Free energy of the Ising antiferromagnet in a field on a two-dimensional net with coordination 2 and 6

The infinite net has sites A and B in each cell (x,y). The bonds are A–B, A–B(1,−1), B–B(1,0), B–B(0,1) and their translates, where a bare letter means cell 0. Each site has a spin + or −, and δᵢⱼ is 1 for equal spins and 0 otherwise, while uᵢ is 1 for + and 0 for −. The Boltzmann weight has a factor (2/3)^δᵢⱼ for each bond and (4/3)^uᵢ for each site. Up to a shift of the energy's zero, that is H = −ΣJσᵢσⱼ − hΣσᵢ with βJ = −0.203 and βh = 0.144. Z sums these weights on a box of N sites with free boundaries. Bound p = lim (ln Z)/N, which is −βf per site.

Bounds are rounded outwards (lower ones down, upper ones up). Gaps and percentages come from the printed numbers.

Give the states +, − independent probabilities (9/16, 7/16) on A; (9/17, 8/17) on B. By Gibbs–Bogoliubov, p is at least any state's entropy plus its mean log weight, here 0.68837 + 1.00541 ln(2/3) + 0.54596 ln(4/3), so p ≥ 0.4377.

Order the sites by y, then x, then letter, and write the weight as a product of one factor W per site, which depends on that site and on a few earlier ones, its shield. Summing over the last site turns its W into a number R(shield), and so on backwards, so each site multiplies Z by between min R and max R. Moving a positive factor from some sites in one W to their translates in another leaves p unchanged, and can make R more even. Each site is numbered 0, and its shield 1, 2, … is the first k of its list, but always includes those before the semicolon, with which it interacts.
A: B(1,−1); B(−1,0), B(0,−1), B(2,−1), B(3,−1), B(−2,0), B(4,−1), B(−3,0), B(5,−1), B(−4,0)
B: A, B(−1,0), B(0,−1); B(1,−1), B(2,−1), B(3,−1), B(−2,0), B(4,−1), B(−3,0), B(5,−1)

With nothing moved, only the sites that interact with site 0 matter.
A: W = (2/3)^δ₀₁ · (4/3)^u₀, so R(+) = 8/9 + 1 = 17/9, R(−) = 4/3 + 2/3 = 2.
B: W = (2/3)^(δ₀₁ + δ₀₂ + δ₀₃) · (4/3)^u₀, so R(+++) = 32/81 + 1 = 113/81, R(++−) = R(+−+) = R(−++) = 16/27 + 2/3 = 34/27, R(+−−) = R(−+−) = R(−−+) = 8/9 + 4/9 = 4/3, R(−−−) = 4/3 + 8/27 = 44/27.
Hence 17/9 × 34/27 ≤ e^(2p) ≤ 2 × 44/27, and 0.433 ≤ p ≤ 0.591.

At k = 1, move factors from 1 of A to 0 of B; 1 of B to 0 of A; 2 of B to 0 of B and 3 of B to 0 of B.
A: W = (2/3)^δ₀₁ · (4/3)^u₀ · (19/18)^u₁ · (29/30)^u₀, so R(+) = 0.907 + 1.056 = 1.963, R(−) = 1.289 + 0.667 = 1.956.
B: W = (2/3)^(δ₀₁ + δ₀₂ + δ₀₃) · (4/3)^u₀ · (18/19)^u₀ · (30/29)^(−2u₀ + u₁ + u₂ + u₃), so R(+++) = 0.387 + 1.107 = 1.494, R(++−) = R(+−+) = R(−++) = 0.5614 + 0.7134 ≈ 1.275, R(+−−) = R(−+−) = R(−−+) = 0.814 + 0.460 = 1.274, R(−−−) = 1.1804 + 0.2963 ≈ 1.477.
Hence, rounding outwards, 1.955 × 1.273 ≤ e^(2p) ≤ 1.963 × 1.495, and 0.455 ≤ p ≤ 0.539.

At k = 4, move factors from 1,2 of B to 0,2 of A; 1,3 of B to 0,3 of A; 2,3 of B to 0,4 of B; 1 of A to 0 of B; 2 of B to 0 of B and 3 of B to 0 of B.
A: W = (2/3)^δ₀₁ · (4/3)^u₀ · (13/12)^(u₁ + δ₀₂ + δ₀₃), so R(++++) = R(+++−) = 1.130 + 1.083 = 2.213, R(+−−+) = R(+−−−) = 0.963 + 1.271 = 2.234, R(−+++) = R(−++−) = 1.56481 + 0.66667 ≈ 2.231, R(−+−+) = R(−+−−) = R(−−++) = R(−−+−) = 1.4444 + 0.7222 ≈ 2.167, R(−−−+) = R(−−−−) = 1.3333 + 0.7824 ≈ 2.116, and otherwise R = 2.217.
B: W = (2/3)^(δ₀₁ + δ₀₂ + δ₀₃) · (4/3)^u₀ · (12/13)^(u₀ + δ₁₂ + δ₁₃) · (15/14)^(δ₀₄ − δ₂₃) · (29/30)^(2u₀ − u₂ − u₃), so R(++++) = 1.162, R(+++−) = 1.202, R(++−+) = R(+−++) = 0.523 + 0.637 = 1.160, R(++−−) = R(+−+−) = 1.170, R(+−−+) = 1.182, R(+−−−) = 1.160, R(−+++) = 1.213, R(−++−) = 0.511 + 0.713 = 1.224, R(−+−+) = R(−−++) = 1.209, R(−+−−) = R(−−+−) = 1.187, R(−−−+) = 1.216, R(−−−−) = 1.167.
Hence, rounding outwards, 2.115 × 1.159 ≤ e^(2p) ≤ 2.235 × 1.224, and 0.448 ≤ p ≤ 0.504.

Next, arbitrary moved factors are optimized for each side separately, the lower one by a local search. The upper bound is then the Markov entropy decomposition, which replaces the entropy per site by that of a site given its shield. Gaps are relative to Δ = p − 0.4315, the gain over uniformly random states, which is 0.0493 at the midpoint of the best bounds.
k | shield states | p ≥ | p ≤ | gap/Δ | time
1 | 10 | 0.457 | 0.534 | 156% | 0.1 s
2 | 12 | 0.457 | 0.505 | 97% | 0.1 s
3 | 16 | 0.459 | 0.501 | 85% | 0.2 s
4 | 32 | 0.472 | 0.489 | 34% | 0.2 s
6 | 128 | 0.4793 | 0.4826 | 6.7% | 0.2 s
8 | 512 | 0.48038 | 0.48114 | 1.5% | 0.8 s
10 | 2,048 | 0.48066 | 0.48086 | 0.41% | 12 s

Adding B(2,−1) for A and B(1,−1) for B at k = 4 divides the gap by 2.5, while adding B(0,−1) for A at k = 3 removes 13% of it. The Bethe approximation, 0.4781, lies 5.2% of Δ below the best lower bound. At k = 8, the upper bound is 0.591 with nothing moved, 0.5333 with one-site factors, 0.48201 with pairs, 0.48139 with triples and 0.48114 with four-site factors, as with all factors.

The local distribution that attains the k = 10 upper bound has, uncertified, ⟨δᵢⱼ⟩ = 0.389 and ⟨uᵢ⟩ = 0.540, against 0.503 and 0.546 in the product state. With the weight (4/3)^(uᵢ) changed to w^(uᵢ), the bounds on p are these.
w | product state ≥ | k = 8 ≥ | k = 8 ≤
11/10 | 0.335 | 0.37909 | 0.37988
6/5 | 0.381 | 0.42427 | 0.42504
5/4 | 0.403 | 0.44583 | 0.44660
4/3 | 0.437 | 0.48038 | 0.48114
3/2 | 0.502 | 0.54492 | 0.54565
5/3 | 0.562 | 0.60426 | 0.60497
5/2 | 0.808 | 0.84663 | 0.84720